Density-matrix bounds for BiH₃⁺ as its Bi–H bonds stretch, (7e, 7o)

The model geometry is C3v, with these bond lengths in Å: each Bi–H 1.76. Angle: H1–Bi–H2 109°. From there Bi–H1, Bi–H2 and Bi–H3 are set to r = 1.5, 1.76, 2.1, 2.6, 3, 3.5 and 4.4 Å, the pieces moving rigidly. At each point H is the Coulomb Hamiltonian of 7 electrons in the 7 natural orbitals of a ²A′ CASSCF/def2-SVP (core potential on Bi) solution, with 9 inner orbitals (6 a′, 3 a″) kept full. This finite model is defined by its integrals in double precision, and its lower bounds say nothing about the continuum.

Orbitals at 1.76 Å (Cs labels; main atomic weights):
1 (a′): σ(Bi–H); Bi 6s 70%, H 1s 27%
2 (a′): σ(Bi–H1); Bi 6p 44%, H1 1s 35%
3 (a″): σ(Bi–H2, Bi–H3); H2/H3 1s 53%, Bi 6p 44%
4 (a′): on Bi; Bi 6p 72%, H 1s 15%
5 (a′): σ*(Bi–H); H 1s 55%, Bi 6p 25%
6 (a′): σ*(Bi–H1); Bi 6p 52%, H1 1s 30%
7 (a″): σ*(Bi–H2, Bi–H3); Bi 6p 52%, H2/H3 1s 45%

E(r) is H's lowest doublet eigenvalue, in millihartree (mEh) from −214.936 hartree. The correlation energy will mean its depth below Φ, the high-spin determinant of these orbitals with most weight in that state. How do the lower bounds hold up along this path, and what do they prove about its shape?

Energy bounds are rounded outwards (lower ones down, upper ones up). The gaps and percentages that follow come from the printed numbers.

⟨H⟩ is linear in the one- and two-electron density matrices (the moments), so its minimum under conditions that every state obeys is a lower bound, here certified in interval arithmetic. The minimizing moments are called the optimum. With annihilators a, occupations n = a†a and their total N, ⟨B†B⟩ ≥ 0 for any linear combination B of monomials aa (D), a†a† (Q) or a†a (G). For aaa (T1) or a†aa (T2), the three-electron terms cancel in ⟨B†B + BB†⟩ ≥ 0. With S_z = S = 1/2, the sum rules are ⟨X(N↑ − 4)⟩ = ⟨X(N↓ − 3)⟩ = ⟨XS₊⟩ = 0 for X = 1 or a†a.

Full CI gives the trial state Ψ (²A′), which is numerically exact, so the gaps below are the lower bounds' own slack.
r | natural occupations | weight of Φ | correlation energy | E ≤
1.5 Å | 1.99 1.97 1.97 1.00 0.03 0.02 0.02 | 0.97 | 44.9 | 18.550
1.76 Å | 1.99 1.95 1.95 1.00 0.05 0.03 0.03 | 0.94 | 59.5 | −59.313
2.1 Å | 1.98 1.89 1.89 1.01 0.10 0.07 0.07 | 0.86 | 91.8 | −18.652
2.6 Å | 1.98 1.70 1.70 1.01 0.21 0.21 0.19 | 0.65 | 164 | 71.859
3 Å | 1.98 1.48 1.48 1.00 0.41 0.41 0.23 | 0.43 | 241 | 116.043
3.5 Å | 1.98 1.28 1.28 1.00 0.72 0.72 0.02 | 0.27 | 323 | 136.447
4.4 Å | 1.98 1.08 1.08 1.00 0.92 0.92 0.02 | 0.16 | 432 | 142.591
At 3 Å, 3.5 Å and 4.4 Å, Φ is a poor reference. It may lie well above the Hartree–Fock determinant, which would make the relative gaps there look smaller.

Lower bounds, with each gap as a share of the correlation energy:
r | DQ | DQG | DQG+T1 | DQG+T1+T2
1.5 Å | −27.8 (103%) | 12.51 (13%) | 17.537 (2.3%) | 18.510 (0.089%)
1.76 Å | −113.0 (90%) | −67.16 (13%) | −60.973 (2.8%) | −59.385 (0.12%)
2.1 Å | −96.2 (84%) | −28.58 (11%) | −21.76 (3.4%) | −18.853 (0.22%)
2.6 Å | −104.9 (108%) | 59.77 (7.4%) | 66.72 (3.1%) | 71.235 (0.38%)
3 Å | −144 (108%) | 104.47 (4.8%) | 110.39 (2.3%) | 115.141 (0.37%)
3.5 Å | −161 (92%) | 131.40 (1.6%) | 135.739 (0.22%) | 136.295 (0.047%)
4.4 Å | −213 (82%) | 140.38 (0.51%) | 142.560 (0.0072%) | 142.582 (0.0021%)
mean seconds | 0.3 | 0.4 | 0.8 | 6.3

Next is the DQG optimum, uncertified. An eigenvalue is the least value of a condition's mean square over B with coefficients of norm 1 (– if above −10⁻⁵). At 2.6 Å, 3 Å, 3.5 Å and 4.4 Å another doublet is so close that the optimum may resemble a mixture of states.
r | DQG gap | largest difference from Ψ's occupations | T1 eigenvalue | T2 eigenvalue | gap closed by T1
1.5 Å | 6.04 | 0.0060 | −0.0056 | −0.0089 | 83%
1.76 Å | 7.847 | 0.0092 | −0.010 | −0.015 | 79%
2.1 Å | 9.928 | 0.016 | −0.018 | −0.029 | 69%
2.6 Å | 12.089 | 0.056 | −0.037 | −0.065 | 57%
3 Å | 11.573 | 0.12 | −0.047 | −0.091 | 51%
3.5 Å | 5.047 | 0.032 | −0.054 | −0.090 | 86%
4.4 Å | 2.211 | 0.016 | −0.062 | −0.10 | 99%

At 1.76 Å, Ψ has the leading weights |2221000⟩ 0.940, |2111101⟩ 0.0049, |2021020⟩ 0.0047 (digits are occupations of that point's natural orbitals, in order). The DQG optimum violates T1, for example on orbitals 2 [σ(Bi–H1)], 4 [on Bi], 5 [σ*(Bi–H)] and 6 [σ*(Bi–H1)]. Take B₁ = a₆↓a₅↓a₂↑ and B₂ = a₆↓a₄↓a₂↑ (braces are anticommutators).
rounded mean of | Ψ | DQG
{B₁†, B₁} = n₂↑n₅↓n₆↓ + (1−n₂↑)(1−n₅↓)(1−n₆↓) = 1 − n₂↑ − n₅↓ − n₆↓ + n₂↑n₅↓ + n₂↑n₆↓ + n₅↓n₆↓ | 0.0080 | 0.0049
{B₂†, B₂} = n₂↑n₄↓n₆↓ + (1−n₂↑)(1−n₄↓)(1−n₆↓) | 0.0102 | 0.0046
{B₁†, B₂} = [n₂↑n₆↓ − (1−n₂↑)(1−n₆↓)]a†₅↓a₄↓ = −(1 − n₂↑ − n₆↓)a†₅↓a₄↓ | 0.0064 | 0.0070
In the last column the cross term's size exceeds the Cauchy–Schwarz limit √(0.0049×0.0046) = 0.0047. For B = B₁ − B₂, ⟨B†B + BB†⟩ = 0.0049 + 0.0046 − 2×0.0070 = −0.0045, against 0.0054 in Ψ. Alone, this 2×2 block gives E ≥ −67.14, closing 0.3% of the gap.

That optimum also violates T2, for example on orbitals 1 [σ(Bi–H)], 4 [on Bi] and 5 [σ*(Bi–H)]. Take B₁ = a†₅↓a₄↑a₁↑, B₂ = a†₁↓a₅↑a₄↑ and B₃ = a†₁↓a₅↑a₁↑.
rounded mean of | Ψ | DQG
{B₁†, B₁} = n₁↑n₄↑(1−n₅↓) + (1−n₁↑)(1−n₄↑)n₅↓ = n₅↓ + n₁↑n₄↑ − n₁↑n₅↓ − n₄↑n₅↓ | 0.9700 | 0.9699
{B₂†, B₂} = (1−n₁↓)n₄↑n₅↑ + n₁↓(1−n₄↑)(1−n₅↑) | 0.0073 | 0.0103
{B₃†, B₃} = n₁↑(1−n₁↓)n₅↑ + (1−n₁↑)n₁↓(1−n₅↑) | 0.0046 | 0.0025
{B₁†, B₂} = [n₄↑ + (1−n₄↑)]a†₁↑a†₁↓a₅↓a₅↑ = a†₁↑a†₁↓a₅↓a₅↑ | −0.0276 | −0.0353
{B₁†, B₃} = [n₁↑ + (1−n₁↑)]a†₁↓a†₄↑a₅↓a₅↑ = a†₁↓a†₄↑a₅↓a₅↑ | −0.0284 | −0.0452
{B₂†, B₃} = [(1−n₁↓)n₅↑ − n₁↓(1−n₅↑)]a†₄↑a₁↑ = −(n₁↓ − n₅↑)a†₄↑a₁↑ | −0.0022 | −0.0032
For B = B₁ + 5B₂ + 11B₃, the last column gives ⟨B†B + BB†⟩ = 0.9699 + 25×0.0103 + 121×0.0025 − 10×0.0353 − 22×0.0452 − 110×0.0032 = −0.1695, against 0.5663 in Ψ. Alone, this 3×3 block gives E ≥ −67.14, closing 0.3% of the gap.

At 2.6 Å, where the DQG gap is largest in mEh, Ψ has the leading weights |2221000⟩ 0.645, |2211010⟩ 0.029, |2121100⟩ 0.029. The DQG optimum violates T1, for example on orbitals 2 [σ(Bi–H1)], 3 [σ(Bi–H2, Bi–H3)], 4 [nonbonding], 5 [σ*(Bi–H1)] and 6 [σ*(Bi–H2, Bi–H3)]. Take B₁ = a₅↑a₄↑a₂↑ and B₂ = a₆↑a₄↑a₃↑.
rounded mean of | Ψ | DQG
{B₁†, B₁} = n₂↑n₄↑n₅↑ + (1−n₂↑)(1−n₄↑)(1−n₅↑) = 1 − n₂↑ − n₄↑ − n₅↑ + n₂↑n₄↑ + n₂↑n₅↑ + n₄↑n₅↑ | 0.019 | −0.006
{B₂†, B₂} = n₃↑n₄↑n₆↑ + (1−n₃↑)(1−n₄↑)(1−n₆↑) | 0.019 | −0.006
{B₁†, B₂} = [n₄↑ + (1−n₄↑)]a†₂↑a†₅↑a₆↑a₃↑ = a†₂↑a†₅↑a₆↑a₃↑ | 0.017 | 0.015
The last column's −0.006 for B₁ is already impossible, and the cross term makes it worse. For B = B₁ − B₂, ⟨B†B + BB†⟩ = −0.006 − 0.006 − 2×0.015 = −0.042, against 0.004 in Ψ. Alone, this 2×2 block gives E ≥ 59.83, closing 0.5% of the gap.

That optimum also violates T2, for example on orbitals 1 [Bi 6s], 4 [nonbonding] and 7 [σ*(Bi–H)]. Take B₁ = a†₁↓a₄↑a₁↑ and B₂ = a†₁↓a₇↑a₁↑.
rounded mean of | Ψ | DQG
{B₁†, B₁} = n₁↑(1−n₁↓)n₄↑ + (1−n₁↑)n₁↓(1−n₄↑) = n₁↓ − n₁↑n₁↓ + n₁↑n₄↑ − n₁↓n₄↑ | 0.0017 | −0.0006
{B₂†, B₂} = n₁↑(1−n₁↓)n₇↑ + (1−n₁↑)n₁↓(1−n₇↑) | 0.0023 | −0.0010
{B₁†, B₂} = [n₁↑(1−n₁↓) − (1−n₁↑)n₁↓]a†₄↑a₇↑ = (n₁↑ − n₁↓)a†₄↑a₇↑ | −0.0006 | −0.0031
The last column's −0.0010 for B₂ is already impossible, and the cross term makes it worse. For B = B₁ + B₂, ⟨B†B + BB†⟩ = −0.0006 − 0.0010 − 2×0.0031 = −0.0078, against 0.0028 in Ψ. Alone, this 2×2 block gives E ≥ 59.83, closing 0.5% of the gap.

At 4.4 Å, Ψ has the leading weights |2111110⟩ 0.161, |2221000⟩ 0.156, |2021020⟩ 0.123. The DQG optimum violates T1, for example on orbitals 2 [σ(Bi–H1)], 3 [σ(Bi–H2, Bi–H3)], 4 [nonbonding], 5 [σ*(Bi–H2, Bi–H3)] and 6 [σ*(Bi–H1)]. Take B₁ = a₆↓a₄↑a₂↓, B₂ = a₆↓a₄↓a₂↑ and B₃ = a₆↓a₅↓a₃↑.
rounded mean of | Ψ | DQG
{B₁†, B₁} = n₂↓n₄↑n₆↓ + (1−n₂↓)(1−n₄↑)(1−n₆↓) = 1 − n₂↓ − n₄↑ − n₆↓ + n₂↓n₄↑ + n₂↓n₆↓ + n₄↑n₆↓ | 0.165 | 0.124
{B₂†, B₂} = n₂↑n₄↓n₆↓ + (1−n₂↑)(1−n₄↓)(1−n₆↓) | 0.055 | 0.034
{B₃†, B₃} = n₃↑n₅↓n₆↓ + (1−n₃↑)(1−n₅↓)(1−n₆↓) | 0.054 | 0.022
{B₁†, B₂} = [n₆↓ + (1−n₆↓)]a†₂↓a†₄↑a₄↓a₂↑ = a†₂↓a†₄↑a₄↓a₂↑ | −0.055 | −0.049
{B₁†, B₃} = [n₆↓ + (1−n₆↓)]a†₂↓a†₄↑a₅↓a₃↑ = a†₂↓a†₄↑a₅↓a₃↑ | 0.000 | 0.020
{B₂†, B₃} = [n₆↓ + (1−n₆↓)]a†₂↑a†₄↓a₅↓a₃↑ = a†₂↑a†₄↓a₅↓a₃↑ | 0.000 | 0.026
For B = B₁ + 2B₂ − 2B₃, the last column gives ⟨B†B + BB†⟩ = 0.124 + 4×0.034 + 4×0.022 − 4×0.049 − 4×0.020 − 8×0.026 = −0.136, against 0.381 in Ψ. Alone, this 3×3 block gains next to nothing.

One point's lower bound and another's upper bound enclose E(4.4 Å) − E(1.76 Å), which the trial energies put at 201.904.
conditions | at least | at most | width over that
DQG | 140.38 − (−59.313) = 199.693 | 142.591 − (−67.16) = 209.751 | 5.0%
DQG+T1 | 142.560 − (−59.313) = 201.873 | 142.591 − (−60.973) = 203.564 | 0.84%
DQG+T1+T2 | 142.582 − (−59.313) = 201.895 | 142.591 − (−59.385) = 201.976 | 0.040%
DQG proves that 1.76 Å is the lowest of these points in this orbital space, whereas DQ cannot rule out 2.1 Å, 2.6 Å, 3 Å, 3.5 Å or 4.4 Å.